Solvable potentials from below for a Coulomb potential with a 1/r⁶ core in three dimensions

(a) A particle in three dimensions has H = −∇² + V with V = 1/(4r⁶) − 4/r (ħ²/2m = 1). E₀ < E₁ < … are its levels among radial states. Bound the first levels from below, each by its own solvable potential, and enclose the spacing E₁ − E₀.
(b) As in (a), with V = 1/(2r⁶) − 4/r.

Bounds are rounded outwards (lower ones down, upper ones up). Percentages and bounds on E₁ − E₀ come from the rounded numbers as printed.

(a) Here ∇²ψ = ψ″ + 2ψ′/r, with weight r².

By the min–max principle, V ≥ V₀ + C everywhere puts each level at least C above the matching level of V₀. The best V₀ can differ for each n.

Level n = 0. The Kratzer potential V₀ = 171/(100r²) − 133/(25r) has levels eₙ = −17689/(25(10n + 19)²). Since
  r⁶(V − V₀ + 1/5) = r⁶/5 + 33r⁵/25 − 171r⁴/100 + 1/4 = (r − 9/10)²(r⁴/5 + 42r³/25 + 2500r²/2187 + 500r/729 + 25/81) + 2428r⁴/273375 + 9971r³/911250 ≥ 0
min–max gives E₀ ≥ −49/25 − 1/5 = −54/25.

Level n = 1. The Kratzer potential V₀ = 24/(25r²) − 24/(5r) has levels eₙ = −144/(5n + 8)². Since
  r⁶(V − V₀) = 4r⁵/5 − 24r⁴/25 + 1/4 = (r − 1)²(4r³/5 + 16r²/25 + 12r/25 + 1/4) + 7r²/100 + r/50 ≥ 0
min–max gives E₁ ≥ −144/169.

Level n = 2. The Kratzer potential V₀ = 5/(16r²) − 25/(6r) has levels eₙ = −625/(9(4n + 5)²). Since
  r⁶(V − V₀ + 5/384) = 5r⁶/384 + r⁵/6 − 5r⁴/16 + 1/4 = (r − 4/3)²(5r⁴/384 + 29r³/144 + 29r²/144 + 29r/162 + 29/243) + 331/8748 ≥ 0
min–max gives E₂ ≥ −625/1521 − 5/384 = −82535/194688.

Upper bounds. The eigenvalues of H on any two-dimensional subspace, its Ritz values, lie above E₀ and E₁ in turn. Take φ = r² e^(−r) and the orthogonal χ = (r − 7/2)φ. Matrix elements are taken as (g, Hh) = ∫(g′h′ + Vgh). Averaging over the normalized φ², ⟨rⁿ⁺¹⟩/⟨rⁿ⟩ = (n + 7)/2, so ⟨1/r⁶⟩ = 4/45, ⟨1/r⁵⟩ = 2/45, ⟨1/r⁴⟩ = 2/45, ⟨1/r²⟩ = 2/15, ⟨1/r⟩ = 1/3, ⟨r⟩ = 7/2 and ⟨r²⟩ = 14. Then
  (φ, Hφ) = ⟨1 − 8/r + 4/r² + 1/(4r⁶)⟩ = 1 − 8/3 + 8/15 + 1/45 = −10/9
  (φ, Hχ) = ⟨r − 25/2 + 34/r − 14/r² + 1/(4r⁵) − 7/(8r⁶)⟩ = 7/2 − 25/2 + 34/3 − 28/15 + 1/90 − 7/90 = 2/5
  (χ, Hχ) = ⟨r² − 17r + 337/4 − 140/r + 49/r² + 1/(4r⁴) − 7/(4r⁵) + 49/(16r⁶)⟩ = 14 − 119/2 + 337/4 − 140/3 + 98/15 + 1/90 − 7/90 + 49/180 = −53/45
  ‖χ‖² = ⟨r² − 7r + 49/4⟩ = 14 − 49/2 + 49/4 = 7/4
The Ritz values solve (E + 10/9)(E + 212/315) = 16/175, so E₀ ≤ −281/315 − √((23/105)² + 16/175) < −1.26 and E₁ ≤ −281/315 + √((23/105)² + 16/175) < −0.51.

So −2.16 ≤ E₀ ≤ −1.26 and −0.86 ≤ E₁ ≤ −0.51, which gives 0.40 ≤ E₁ − E₀ ≤ 1.65. Numerically (not certified) the levels are −1.533, −0.581 and −0.304, so the lower bounds −2.16, −0.86 and −0.43 miss by 66%, 29% and 13% of the first spacing.

(b) Level n = 0. The Kratzer potential V₀ = 2/r² − 16/(3r) has levels eₙ = −64/(9(n + 2)²). Since
  r⁶(V − V₀ + 2/9) = 2r⁶/9 + 4r⁵/3 − 2r⁴ + 1/2 = (r − 1)²(2r⁴/9 + 16r³/9 + 4r²/3 + 8r/9 + 4/9) + 1/18 ≥ 0
min–max gives E₀ ≥ −16/9 − 2/9 = −2.

Level n = 1. The Kratzer potential V₀ = 3/(4r²) − 9/(2r) has levels eₙ = −81/(4(2n + 3)²). Since
  r⁶(V − V₀) = r⁵/2 − 3r⁴/4 + 1/2 = r(r − 4/3)²(r²/2 + 7r/12 + 2/3) + (20/27)(r − 4/5)² + 7/270 ≥ 0
min–max gives E₁ ≥ −81/100.

Level n = 2. With the same comparison to V₀ = 3/(4r²) − 9/(2r), min–max gives E₂ ≥ −81/196.

Upper bounds. Take φ = r^(5/2) e^(−r) and the orthogonal χ = (r − 4)φ. Averaging over the normalized φ², ⟨rⁿ⁺¹⟩/⟨rⁿ⟩ = (n + 8)/2, so ⟨1/r⁶⟩ = 4/315, ⟨1/r⁵⟩ = 4/315, ⟨1/r⁴⟩ = 2/105, ⟨1/r²⟩ = 2/21, ⟨1/r⟩ = 2/7, ⟨r⟩ = 4 and ⟨r²⟩ = 18. Then
  (φ, Hφ) = ⟨1 − 9/r + 25/(4r²) + 1/(2r⁶)⟩ = 1 − 18/7 + 25/42 + 2/315 = −611/630
  (φ, Hχ) = ⟨r − 14 + 179/(4r) − 25/r² + 1/(2r⁵) − 2/r⁶⟩ = 4 − 14 + 179/14 − 50/21 + 2/315 − 8/315 = 27/70
  (χ, Hχ) = ⟨r² − 19r + 433/4 − 214/r + 100/r² + 1/(2r⁴) − 4/r⁵ + 8/r⁶⟩ = 18 − 76 + 433/4 − 428/7 + 200/21 + 1/105 − 16/315 + 32/315 = −1649/1260
  ‖χ‖² = ⟨r² − 8r + 16⟩ = 18 − 32 + 16 = 2
The Ritz values solve (E + 611/630)(E + 1649/2520) = 729/9800, so E₀ ≤ −4093/5040 − √((53/336)² + 729/9800) < −1.12 and E₁ ≤ −4093/5040 + √((53/336)² + 729/9800) < −0.49.

So −2.00 ≤ E₀ ≤ −1.12 and −0.81 ≤ E₁ ≤ −0.49, which gives 0.31 ≤ E₁ − E₀ ≤ 1.51. Numerically (not certified) the levels are −1.416, −0.553 and −0.293, so the lower bounds −2.00, −0.81 and −0.42 miss by 68%, 30% and 15% of the first spacing.